Three charges: finding a lower bound with a short, complete proof

Particles 1, 2 and 3 move with masses 1, 1 and 4 and charges −1, −1 and 4, and their centre of mass is at rest. The distances of 1 and 2 from 3 are a and b, and from each other u. Throughout, ∇² stands for Σ∇ᵢ²/mᵢ and ∇f·∇g for Σ∇ᵢf·∇ᵢg/mᵢ, summed over the moving particles. E is the ground-state energy. In units with ħ = 1, in which the Coulomb energy of unit charges at unit distance is 1,
  H = −∇²/2 + V, with V = −4/a − 4/b + 1/u.
A large variational calculation gives a computed E, which guides the searches but is not used in the proofs. The task is to prove a lower bound without a basis set, and to find an upper bound.

Use Hylleraas's coordinates s = a + b, t = a − b and u. Let p = ab, and let c = (a² + b² − u²)/(2ab) be the cosine of the angle at 3. So V = 1/u − 4s/p, and the configurations are |t| ≤ u ≤ s. The lowest state is unique and has no nodes, so it is a function of s, t and u that is even in t. With Δ = ∇²,
  |∇s|² = 5/2 + c/2, |∇t|² = 5/2 − c/2, |∇u|² = 2, ∇s·∇t = 0, ∇s·∇u = s(1 − c)/u, ∇t·∇u = t(1 + c)/u, Δs = 5s/(2p), Δt = −5t/(2p), Δu = 4/u.

The local energy of φ = exp(−S) is
  W = Hφ/φ = V + ΔS/2 − |∇S|²/2.
For any state ψ of this form, integration by parts gives ⟨ψ|H − W|ψ⟩ = ∫|∇ψ − ψ∇φ/φ|²/2 ≥ 0, so E ≥ inf W (Barta's inequality). Here S must be finite inside the region. It may have cusps, but no kink across a surface, which would add a delta function to W. To be checked by hand, the proof must be short, so allow at most 50 terms in the numerator of W minus a constant, as one fraction in s, t and u. Limits are for ε → 0⁺. Proved bounds are rounded outwards, the window comes from the printed bounds, and its percentage is rounded up.

A beam search adds simple terms to S one at a time, within that limit, with constants sized from the variational calculation. At each step it keeps up to three forms of S, judged by their gap to the computed E and the length of the numerator, and in all it tries about 170. The steps below retrace the start of the winning form, and show in hindsight that all but the last fall short of the final bound. Each new term is compared with others that are picked afterwards, from those that do clearly worse, or from the best few of those that are too long for the search.

Start with S = αs, for which
  W = 1/u − 5α²/4 + (5α − 16)s/(4p) − α²c/4.
A search over simple configurations finds a few that bound inf W from above.
  At s = 0.5 + ε, t = 0.5, u = 0.5 (particle 2 at 3, in line on the same side of 3), εW tends to C₁ = 5α/2 − 8, which must not be negative.
  At s = 2/ε, t = 1/ε, u = 1/ε (both far away, in line on the same side of 3), W tends to W₁ = −3α²/2.
So inf W ≤ W₁ + 3C₁ = −3α²/2 + 15α/2 − 24 = −117/8 − 3(2α − 5)²/8. Whatever the coefficients, that is at most −14.6.

Some candidates for a term βf, with all the coefficients optimized (computed):
  f | terms in the numerator | best β | inf W
  t²u/(1 + s)³ | 99 | no gain (meaning under about 1% of what is left to gain)
  t⁴/s³ | 18 | −0.016 | −14.9
  u³/(0.5 + s)³ | 84 | no gain
  t²/u | 14 | −0.077 | −13.9
Another candidate within the limit, ln(1 + a) + ln(1 + b), does better at this step. But the winning form has f = t²/u, for which Δf = −4t²(1 + c)/u³ + 5/u − 5t²/(up) − c/u, so that S = αs + βt²/u.
The winning form has two more terms, ln(0.5 + s) and u, which raise inf W to about −11.91 (computed). But no short proof is found beyond this step, so stop here.
This step's optimum has α ≈ 3.05 and β ≈ −0.0769. To leave room to round the coefficients, aim for E ≥ −14.3.

Round the coefficients to fractions one at a time, optimizing the rest again. Repeat with larger denominators, and keep the shortest proof found. With S = 46s/15 − t²/(10u),
  ∂S/∂s = 46/15
  ∂S/∂t = −t/(5u)
  ∂S/∂u = t²/(10u²)
  ΔS = 2t²(1 + c)/(5u³) + (c − 5)/(10u) + 23s/(3p) + t²/(2up)
Multiply W + 14.3 by D = 900u⁴(s² − t²), which is positive, one part at a time:
  D(V + 14.3) = 900s²u³ − 14400su⁴ − 900t²u³ + 12870s²u⁴ − 12870t²u⁴
  DΔS/2 = 360s²t²u − 180s²u³ + 13800su⁴ + 810t²u³ − 90u⁵
  D|∇S|²/2 = 4232u⁴(3s² − 2t² − u²) + 552st²u(u² − t²) + 18t²u²(2s² − 3t² + u²) − 36t⁴(s² − u²) + 9t⁴(s² − t²)
    = −27s²t⁴ + 36s²t²u² + 12696s²u⁴ − 552st⁴u + 552st²u³ − 9t⁶ − 18t⁴u² − 8446t²u⁴ − 4232u⁶
  N = D(W + 14.3) = 360s²t²u + 720s²u³ − 600su⁴ − 90t²u³ − 90u⁵ + 27s²t⁴ − 36s²t²u² + 174s²u⁴ + 552st⁴u − 552st²u³ + 9t⁶ + 18t⁴u² − 4424t²u⁴ + 4232u⁶
Take out squares, and factors that can't be negative in any configuration:
  N = 3u(230su² + 30u³ + 6st²u + 9su³ + 95t⁴)(s − u) + 3791u⁴(u² − t²) + 90t²u(s² − u²) + 120u⁴(s − u)² + 3(9s² + 89su + 3t² + 107u²)(u² − t²)² + 270s²t²u + 30s²u³
In the final forms, every term is a product of squares and of factors that are nonnegative in the allowed ranges, so W ≥ −14.3 everywhere, and E ≥ −14.3.

For an upper bound, try ψ = P exp(−S), with S = αs and P a polynomial. With the parameters optimized (computed), a constant polynomial gives −10.88. Add up to three more terms, one at a time, for as long as each closes at least 5% of the gap to the computed E and leaves the working short.
For the first of them, nine candidates are tried. The best, and a few of those that do clearly worse, would give:
  t²: −10.90
  t⁴: −10.88
  st²: −10.89
  t²u: −10.89
  s: −10.88
Keep t².
The other eight are tried for the next term, and are listed in the same way:
  t²u: −10.91
  u²: −10.92
  st²: −10.90
  su: −10.91
  t⁴: −10.90
Keep u².
The other seven are tried for the next term, and are listed in the same way:
  u: −10.92
  su: −10.93
  s: −10.92
  t⁴: −10.92
Keep su.

Take S = 3s and P = 17 + 4t² − 6u² + 5su. By the variational principle E ≤ ⟨WP² + |∇P|²/2⟩/⟨P²⟩, where ⟨X⟩ is the mean of X with weight exp(−2S). Here
  W = V + ΔS/2 − |∇S|²/2 = 1/u − 9(5 + c)/4 − s/(4p)
  P² = 289 + 170su + 136t² − 204u² + 25s²u² + 40st²u − 60su³ + 16t⁴ − 48t²u² + 36u⁴
  |∇P|²/2 = 25s²(2 − c) + 40st²(1 + c)/u + 60su(c − 3) − 16t²(1 + 7c) + u²(701 + 25c)/4
The volume element is proportional to u(s² − t²), with t from 0 to u, u from 0 to s and s from 0 to ∞. Every integral is then a sum of ∫sˡtᵐuⁿ exp(−ks) = (l + m + n + 2)!/((m + 1)(m + n + 2)kˡ⁺ᵐ⁺ⁿ⁺³).
With the exact means, ⟨P²⟩ ≈ 323.13 and ⟨WP² + |∇P|²/2⟩ ≈ −3532.1, which proves E ≤ −10.93.

Together, −14.3 ≤ E ≤ −10.93, a window of 3.37. The continuum starts at −6.4, so the state is bound, and the window is at most 75% of its binding energy.